CO₃²⁹⁺ as a triangle with a tail: a lower bound from the local energy, built term by term

An electron moves around these fixed nuclei, with positions (x, y, z) in bohr:
  1: charge 6 at (0.083, 0, 0)
  2: charge 8 at (−0.263, 0.2, 0)
  3: charge 8 at (−0.263, −0.2, 0)
  4: charge 8 at (0.492, 0, 0)
E is the ground-state energy. In atomic units, without the constant repulsion between the nuclei, H = −∇²/2 + V, where V is the sum over the nuclei of −(charge)/(distance from the nucleus). Write Δ for ∇².
A variational calculation with many Gaussians gives E ≈ −85.55 (computed). The task is to prove a lower bound without a basis set.

Terms that are alike share a coefficient, and are written as sums:
  Σ is over all the nuclei
  Σ_A is over nucleus 1
  Σ_B is over nuclei 2 and 3
  Σ_C is over nucleus 4
  Σ_K is over the pairs (1, 2) and (1, 3), 0.40 apart
  Σ_L is over the pair (1, 4), 0.41 apart
  Σ_M is over the pair (2, 3), 0.40 apart
Inside a sum, a is the electron's distance from the first nucleus and b from the second. So |∇a| = 1 and Δa = 2/a, and c = ∇a·∇b is the cosine of the angle between the directions to the two nuclei. Also r² = x² + y² + z².

The local energy of φ = exp(−S) is
  W = Hφ/φ = V + ΔS/2 − |∇S|²/2.
For any state ψ, integration by parts gives ⟨ψ|H − W|ψ⟩ = ∫|∇ψ − ψ∇φ/φ|²/2 ≥ 0, so E ≥ inf W (Barta's inequality). Here S must be finite inside the region. It may have cusps, but no kink across a surface, which would add a delta function to W. W is concave in the coefficients of S, so optimizing them is a convex problem with one constraint for each configuration, and only a few constraints are active. Adding a multiple of f to S changes W at the rate Δf/2 − ∇S·∇f. It can raise the best bound by at most its coefficient times the sum of these rates, weighted by the active constraints' Lagrange multipliers. Limits are for ε → 0⁺. Where W diverges, the constraint is that its leading coefficient is not negative, and the rates are those of that coefficient. The rates use the printed coefficients. Multipliers and optimized values are only computed. The multipliers add up to 1, apart from those where W diverges, and negligible ones are left out. “Proved” means that W ≥ the bound was verified for all configurations by interval arithmetic on boxes, with 1/r as a coordinate far away, and with each pole bounded through its coefficient. Proved bounds are rounded down, and the gaps and their percentages come from the bounds and E as printed.

Start with S = α Σ_A(a) + β Σ_B(a) + γ Σ_C(a), a product of orbitals on all the nuclei. W's poles at the nuclei must not be negative, so α ≥ 6, β ≥ 8 and γ ≥ 8. But far away all the ∇a are parallel, so |∇S|² tends to at least 900, and the best bound is only −450. S needs each cusp only near its own nucleus.

Each new term comes from a scan of simple ones, with additive constants sized from the variational calculation. Every candidate in turn is added, with all the coefficients roughly optimized, and one is picked by how close its bound comes to the computed E, with a penalty for a long formula. The other candidates shown are sampled afterwards, favouring those that gain, but leaving out any that beat it or nearly tie. Pairs of the candidates shown are tried too, though some may be skipped. A pair is kept only if it looks clearly better than those tried that include the term picked and have no tiny coefficient. The search also tries dropping a term that it added earlier, or changing any additive constant in it. These tries are reported only when they are adopted.

Round 1. About 300 candidates are tried for a term δf, including these:
  f = Σ_K(ln(0.03 + ab)), Δf = Σ_K(2a/(b(0.03 + ab)) + 2b/(a(0.03 + ab)) + 2c/(0.03 + ab) − a²/(0.03 + ab)² − b²/(0.03 + ab)² − 2abc/(0.03 + ab)²).
  f = Σ_K(ln(0.01 + ab)), Δf = Σ_K(2a/(b(0.01 + ab)) + 2b/(a(0.01 + ab)) + 2c/(0.01 + ab) − a²/(0.01 + ab)² − b²/(0.01 + ab)² − 2abc/(0.01 + ab)²).
  f = Σ_L(1/(a + b)), Δf = Σ_L(−2/(a(a + b)²) − 2/(b(a + b)²) + 4(1 + c)/(a + b)³).
  f = Σ_K(ln(a + b)), Δf = Σ_K(2/(a(a + b)) + 2/(b(a + b)) − 2(1 + c)/(a + b)²).
  f = ln(Σ(exp(−6a))), for which, with m for the sum, ∇m = Σ((−6 exp(−6a))∇a), Δm = Σ((36 − 12/a) exp(−6a)) and Δf = Δm/m − |∇m|²/m².
With all the coefficients optimized again:
  f | best δ | bound
  Σ_K(ln(0.03 + ab)) | 1.4 | −133.9
  Σ_K(ln(0.01 + ab)) | 0.61 | −146.4
  Σ_L(1/(a + b)) | −3.4 | −414.5
  Σ_K(ln(a + b)) | 5.7 | −217.0
  ln(Σ(exp(−6a))) | −1.4 | −88.9
Keep ln(Σ(exp(−6a))), so that S = α Σ_A(a) + β Σ_B(a) + γ Σ_C(a) + δ ln(Σ(exp(−6a))).
With δ = −1.44, γ = 0.6, β = 1 and α = −0.3, E ≥ −89.1 is proved, which leaves a gap of 3.6 to the computed E.
At the optimum, the active constraints are:
  (1) (−0.14, 0, 0.11), 0.25 from nucleus 1: multiplier 0.61
  (2) (−0.25, 0.277, 0), 0.078 from nucleus 2: multiplier 0.39

Round 2. About 290 candidates are tried for a term ηf, including these:
  f = x/(0.1 + r²), Δf = 8r²x/(0.1 + r²)³ − 10x/(0.1 + r²)².
  f = Σ_M((a − b)⁴), Δf = Σ_M(8(a − b)³/a − 8(a − b)³/b + 24(1 − c)(a − b)²).
  f = Σ_K(ln(0.1 + (a − b)²)), Δf = Σ_K(4(a − b)/(a(0.1 + (a − b)²)) − 4(a − b)/(b(0.1 + (a − b)²)) + 4(1 − c)/(0.1 + (a − b)²) + 8(a − b)²(c − 1)/(0.1 + (a − b)²)²).
  f = Σ_K(1/(a² + b²)), Δf = Σ_K(−12/(a² + b²)² + 8a²/(a² + b²)³ + 8b²/(a² + b²)³ + 16abc/(a² + b²)³).
  f = x²/√(0.1 + r²), Δf = −7x²/((0.1 + r²)√(0.1 + r²)) + 3r²x²/((0.1 + r²)²√(0.1 + r²)) + 2/√(0.1 + r²).
  f = Σ_K(1/(0.03 + ab)), Δf = Σ_K(−2a/(b(0.03 + ab)²) − 2b/(a(0.03 + ab)²) − 2c/(0.03 + ab)² + 2a²/(0.03 + ab)³ + 2b²/(0.03 + ab)³ + 4abc/(0.03 + ab)³).
  f = Σ_K(1/(0.1 + ab)), Δf = Σ_K(−2a/(b(0.1 + ab)²) − 2b/(a(0.1 + ab)²) − 2c/(0.1 + ab)² + 2a²/(0.1 + ab)³ + 2b²/(0.1 + ab)³ + 4abc/(0.1 + ab)³).
With all the coefficients optimized again:
  f | rates at (1), (2) | weighted sum | best η | bound
  x/(0.1 + r²) | 23, −14 | 8.6 | 0.15 | −88.2
  Σ_M((a − b)⁴) | 0, −2.7 | −1.1 | −1.0 | −88.1
  Σ_K(ln(0.1 + (a − b)²)) | 49, −18 | 23 | 0.068 | −87.6
  Σ_K(1/(a² + b²)) | −126, 243 | 18 | no gain (meaning under about 1% of what is left to gain)
  x²/√(0.1 + r²) | 1.9, 2.4 | 2.1 | 0.26 | −88.5
  Σ_K(1/(0.03 + ab)) | 50, 680 | 300 | 0.00069 | −88.8
  Σ_K(1/(0.1 + ab)) | −16, 93 | 27 | 0.014 | −88.7
Keep Σ_K(ln(0.1 + (a − b)²)), so that S = α Σ_A(a) + β Σ_B(a) + γ Σ_C(a) + δ ln(Σ(exp(−6a))) + η Σ_K(ln(0.1 + (a − b)²)).
With η = 0.07, δ = −1.52, γ = 0.9, β = 0.79 and α = −0.74, E ≥ −87.7 is proved, which leaves a gap of 2.2.
At the optimum, the active constraints are:
  (1) (−0.254, 0, 0.128), 0.24 from nuclei 2 and 3: multiplier 0.412
  (2) (−0.145, 0.223, 0), 0.12 from nucleus 2: multiplier 0.4
  (3) (−0.316, 0.256, 0), 0.077 from nucleus 2: multiplier 0.18
  (4) (0.1, 0, 0), 0.017 from nucleus 1: multiplier 0.008

Round 3. About 280 candidates are tried for a term ζf, including these:
  f = Σ_C(ln(0.2 + a)), Δf = Σ_C(2/(a(0.2 + a)) − 1/(0.2 + a)²).
  f = Σ_M(ln(0.01 + (a − b)²)), Δf = Σ_M(4(a − b)/(a(0.01 + (a − b)²)) − 4(a − b)/(b(0.01 + (a − b)²)) + 4(1 − c)/(0.01 + (a − b)²) + 8(a − b)²(c − 1)/(0.01 + (a − b)²)²).
  f = Σ_B(a²/(0.5 + a)), Δf = Σ_B(6/(0.5 + a) − 6a/(0.5 + a)² + 2a²/(0.5 + a)³).
  f = √(0.1 + r²), Δf = 3/√(0.1 + r²) − r²/((0.1 + r²)√(0.1 + r²)).
  f = Σ_M(1/(a + b)), Δf = Σ_M(−2/(a(a + b)²) − 2/(b(a + b)²) + 4(1 + c)/(a + b)³).
  f = Σ_K((a − b)⁴), Δf = Σ_K(8(a − b)³/a − 8(a − b)³/b + 24(1 − c)(a − b)²).
  f = Σ_M(ln(0.03 + ab)), Δf = Σ_M(2a/(b(0.03 + ab)) + 2b/(a(0.03 + ab)) + 2c/(0.03 + ab) − a²/(0.03 + ab)² − b²/(0.03 + ab)² − 2abc/(0.03 + ab)²).
With all the coefficients optimized again:
  f | rates at (1), (2), (3), (4) | weighted sum | best ζ | bound
  Σ_C(ln(0.2 + a)) | −2.07, 5.04, −7.85, 15.0 | −0.13 | no gain
  Σ_M(ln(0.01 + (a − b)²)) | 280, −40, −46, 93 | 92 | no gain
  Σ_B(a²/(0.5 + a)) | 2.8, −0.11, −2.4, −4.8 | 0.64 | 1.0 | −87.04
  √(0.1 + r²) | 0.279, 2.66, −5.81, 2.23 | 0.15 | 1.6 | −87.49
  Σ_M(1/(a + b)) | −2.1, 19, 37, 17 | 14 | 0.027 | −87.29
  Σ_K((a − b)⁴) | 0.27, 0.83, −2.6, −27 | −0.24 | no gain
  Σ_M(ln(0.03 + ab)) | −1.2, −5.1, −9.4, −20 | −4.4 | −0.040 | −87.42
Keep Σ_B(a²/(0.5 + a)), so that S = α Σ_A(a) + β Σ_B(a) + γ Σ_C(a) + δ ln(Σ(exp(−6a))) + η Σ_K(ln(0.1 + (a − b)²)) + ζ Σ_B(a²/(0.5 + a)).
With ζ = 1, η = 0.07, δ = −1.59, γ = 1.1, β = 0.21 and α = −1.02, E ≥ −87.1 is proved, which leaves a gap of 1.6.

Round 4. About 280 candidates are tried for a term κf, including these:
  f = Σ_M((a − b)²), Δf = Σ_M(12 − 4a/b − 4b/a − 4c).
  f = Σ_C(a²/(0.2 + a)), Δf = Σ_C(6/(0.2 + a) − 6a/(0.2 + a)² + 2a²/(0.2 + a)³).
  f = Σ_B(ln(0.05 + a)), Δf = Σ_B(2/(a(0.05 + a)) − 1/(0.05 + a)²).
  f = ln(1.5 Σ_A(exp(−8a)) + Σ_B(exp(−8a)) + Σ_C(exp(−8a))).
  f = ln(Σ_A(exp(−6a)) + Σ_B(exp(−6a)) + 2 Σ_C(exp(−6a))).
With all the coefficients optimized again:
  f | best κ | bound
  Σ_M((a − b)²) | −0.16 | −86.93
  Σ_C(a²/(0.2 + a)) | 1.4 | −87.02
  Σ_B(ln(0.05 + a)) | 0.0093 | −87.02
  ln(1.5 Σ_A(exp(−8a)) + Σ_B(exp(−8a)) + Σ_C(exp(−8a))) | 0.064 | −86.99
  ln(Σ_A(exp(−6a)) + Σ_B(exp(−6a)) + 2 Σ_C(exp(−6a))) | 1.4 | −86.67
Keep ln(Σ_A(exp(−6a)) + Σ_B(exp(−6a)) + 2 Σ_C(exp(−6a))), so that S = α Σ_A(a) + β Σ_B(a) + γ Σ_C(a) + δ ln(Σ(exp(−6a))) + η Σ_K(ln(0.1 + (a − b)²)) + ζ Σ_B(a²/(0.5 + a)) + κ ln(Σ_A(exp(−6a)) + Σ_B(exp(−6a)) + 2 Σ_C(exp(−6a))).
With κ = 1.4, ζ = 1, η = 0.075, δ = −2.98, γ = 1.25, β = 0.22 and α = −1.16, E ≥ −86.7 is proved, which leaves a gap of 1.2.
At the optimum, the active constraints with the largest multipliers are:
  (1) (−0.12, 0.18, 0), 0.14 from nucleus 2: multiplier 0.45
  (2) (−0.31, 0, 0.16), 0.26 from nuclei 2 and 3: multiplier 0.2
  (3) (−0.45, 0.16, 0), 0.19 from nucleus 2: multiplier 0.18
  (4) (−0.276, 0.227, 0), 0.030 from nucleus 2: multiplier 0.07

Round 5. About 270 candidates are tried for a term νf, including these:
  f = Σ_M(ln(0.1 + ab)), Δf = Σ_M(2a/(b(0.1 + ab)) + 2b/(a(0.1 + ab)) + 2c/(0.1 + ab) − a²/(0.1 + ab)² − b²/(0.1 + ab)² − 2abc/(0.1 + ab)²).
  f = Σ_K(1/(0.03 + ab)).
  f = Σ_K(1/(0.1 + ab)).
  f = ln(0.03 Σ_A(exp(−4a)) + Σ_B(exp(−4a)) + Σ_C(exp(−4a))).
With all the coefficients optimized again:
  f | best ν | bound
  Σ_M(ln(0.1 + ab)) | 0.13 | −86.38
  Σ_K(1/(0.03 + ab)) | no gain
  Σ_K(1/(0.1 + ab)) | no gain
  ln(0.03 Σ_A(exp(−4a)) + Σ_B(exp(−4a)) + Σ_C(exp(−4a))) | −0.16 | −86.51
Keep Σ_M(ln(0.1 + ab)), so that S = α Σ_A(a) + β Σ_B(a) + γ Σ_C(a) + δ ln(Σ(exp(−6a))) + η Σ_K(ln(0.1 + (a − b)²)) + ζ Σ_B(a²/(0.5 + a)) + κ ln(Σ_A(exp(−6a)) + Σ_B(exp(−6a)) + 2 Σ_C(exp(−6a))) + ν Σ_M(ln(0.1 + ab)).
With ν = 0.13, κ = 1.16, ζ = 1.3, η = 0.075, δ = −2.69, γ = 1.23, β = −0.042 and α = −1.127, E ≥ −86.41 is proved, which leaves a gap of 0.86.

So far, S = −1.127 Σ_A(a) − 0.042 Σ_B(a) + 1.23 Σ_C(a) − 2.69 ln(Σ(exp(−6a))) + 0.075 Σ_K(ln(0.1 + (a − b)²)) + 1.3 Σ_B(a²/(0.5 + a)) + 1.16 ln(Σ_A(exp(−6a)) + Σ_B(exp(−6a)) + 2 Σ_C(exp(−6a))) + 0.13 Σ_M(ln(0.1 + ab))
gives E ≥ −86.41. The gap is 1.0% of the binding energy, −E.

The search went further. Those steps are left out, as each gained little or was not proved, but they did lead to a better bound. The best one proved is E ≥ −86.29, which leaves a gap of 0.74, and comes from
  S = −1.116 Σ_A(a) − 0.046 Σ_B(a) + 1.22 Σ_C(a) − 2.63 ln(Σ(exp(−6a))) + 0.073 Σ_K(ln(0.1 + (a − b)²)) + 1.3 Σ_B(a²/(0.5 + a)) + 1.1 ln(Σ_A(exp(−6a)) + Σ_B(exp(−6a)) + 2 Σ_C(exp(−6a))) + 0.13 Σ_M(ln(0.1 + ab)) + 0.06z²/√(0.1 + r²).